Heat-bath dynamics of sequences of 5 letters with forbidden neighbours

Each site of an infinite chain holds one of a, b, c, d, e. There may be no string cd, ce, dc, dd, de, ec, ed or ee. All allowed configurations have equal weight. At rate 1 each site is redrawn given all the others. Bound the generator's gap Δ in equilibrium.

All bounds are rounded outwards (lower ones down, upper ones up). The percentage width comes from the printed bounds, as does the percentage after “at least”, which is rounded down.

Minus the generator is H = Σhᵢ, with projectors hᵢ = 1 − (conditional average over site i). In each context, with a dot for that site, the odds of a:b:c:d:e are
1:1:1:1:1 in a·a a·b b·a b·b
1:1:1:0:0 in a·c b·c c·a c·b c·c
1:1:0:0:0 in a·d a·e b·d b·e c·d c·e d·a d·b d·c d·d d·e e·a e·b e·c e·d e·e
The moves connect all fillings of 2 or more sites, so only constants are invariant.

Path coupling gives Δ ≥ κ if a one-site difference between two copies always heals faster, by κ, than it spreads. The same update rule extends to forbidden configurations, so the copies may pass through those. The difference heals at rate 1, and spreads at the total variation by which it shifts a neighbour's law. When the site beyond is a, b, c, d, e, that is:
difference | either side | worst total
a/b | 0, 0, 0, 0, 0 | 0
a/c | 2/5, 2/5, 0, 0, 0 | 4/5
a/d | 3/5, 3/5, 1/3, 0, 0 | 6/5
a/e | 3/5, 3/5, 1/3, 0, 0 | 6/5
b/c | 2/5, 2/5, 0, 0, 0 | 4/5
b/d | 3/5, 3/5, 1/3, 0, 0 | 6/5
b/e | 3/5, 3/5, 1/3, 0, 0 | 6/5
c/d | 1/3, 1/3, 1/3, 0, 0 | 2/3
c/e | 1/3, 1/3, 1/3, 0, 0 | 2/3
d/e | 0, 0, 0, 0, 0 | 0
So κ = 1 − 6/5 = −1/5, which fails.

H² is H plus anticommutators, and only nearby ones can be negative. They obey {hᵢ,hⱼ} ≥ −c(hᵢ + hⱼ), with c the largest canonical correlation below 1 between the two sites, given the rest. The leading cases, one for each nonzero value:
context | joint weights | c²
a··a | [[1,1,1,1,1], [1,1,1,1,1], [1,1,1,0,0], [1,1,0,0,0], [1,1,0,0,0]] | 225x² − 76x + 4 = 0, x = (38 + 4√34)/225
a··c | [[1,1,1,0,0], [1,1,1,0,0], [1,1,1,0,0], [1,1,0,0,0], [1,1,0,0,0]] | 2/15
So c ≤ 0.523: H² ≥ (1 − 2c)H has coefficient −0.046 and fails.

The transfer matrix on a, b, c, d, e is [[1,1,1,1,1], [1,1,1,1,1], [1,1,1,0,0], [1,1,0,0,0], [1,1,0,0,0]]. From x²(x³ − 3x² − 4x + 4) = 0 its top eigenvalue is 3.778, with eigenvector (1, 1, 0.7198, 0.5293, 0.5293). Unrounded, these give P(a) = 0.325, P(b) = 0.325, P(c) = 0.168, P(d) = 0.0910, P(e) = 0.0910.

Upper bounds. A test function Σₓe^(ikx)uₓ gives Δ ≤ f/S, its Dirichlet form over its variance, per site. Below, [w] is 1 where the string w occurs and 0 elsewhere. For u = [d] at k = π, f sums probability × rate × |change|² over one direction of each move that contributes: (d→a) 0.09101 × 1/5 × 1; (d→b) 0.09101 × 1/5 × 1; (d→c) 0.09101 × 1/5 × 1; (e→d) 0.09101 × 1/5 × 1. S is the Fourier sum of the covariances at all distances, and both come from unrounded values. The best few distinct bounds from each length of string, with k the best multiple of π/2 or π/3 for each u:
u | mean | covariance at distance 0, 1, … | k | S | f | Δ ≤
[c] | 0.168 | 0.140, 0.0162, 0.00704 | 0 | 0.186978 | 0.124342 | 0.666
[d] | 0.0910 | 0.0827, −0.00828, 0.00447 | π | 0.11341 | 0.072808 | 0.642
[a] − [d] | 0.234 | 0.361, −0.0597, 0.0237 | π | 0.559 | 0.312 | 0.559
[c] − [d] | 0.0773 | 0.253, 0.0386, 0.00747 | 0 | 0.3487 | 0.2336 | 0.670
[ad] | 0.0455 | 0.0434, −0.00207, 0.00112 | π | 0.0511 | 0.0592 | 1.16
[cc] | 0.0445 | 0.0426, 0.00980, 0.00114 | 0 | 0.0655 | 0.0751 | 1.15
Optimizing u on 2, 3, 4 sites (12, 50, 182 parameters, 0.2 s) gives Δ ≤ 0.295, 0.281, 0.281 at k = π.

Lower bounds. Let εₘ be the least nonzero level of m consecutive terms with the worst fixed boundary. Terms more than 1 apart commute, so their products are ≥ 0, and ‖h‖ ≤ 1. Squaring the block and adding its translates, as Knabe did, then gives Δ ≥ (mεₘ − 1)/(m − 1). Gosset and Mozgunov's weights j(m + 1 − j) on the terms give (25/21)(ε₄ − 1/5) at m = 4. A semidefinite program also finds a γ for which H² − γH splits into positive m-term pieces and positive distant products, so Δ ≥ γ.
m | largest matrix | εₘ ≥ | that boundary | Knabe | Gosset–Mozgunov | unknowns in the program | γ | seconds
2 | 17 | 0.4779 | a…a | none | none | 71 | 0.0192 | 0.2
3 | 67 | 0.4008 | a…a | 0.1012 | 0.14 | 1336 | 0.252 | 2
4 | 249 | 0.3625 | a…a | 3/20 | 0.193 | – | not run | 0.3

So 0.252 ≤ Δ ≤ 0.281, a width of 10% of the upper bound. The level ε₄ exceeds Δ by at least 29%.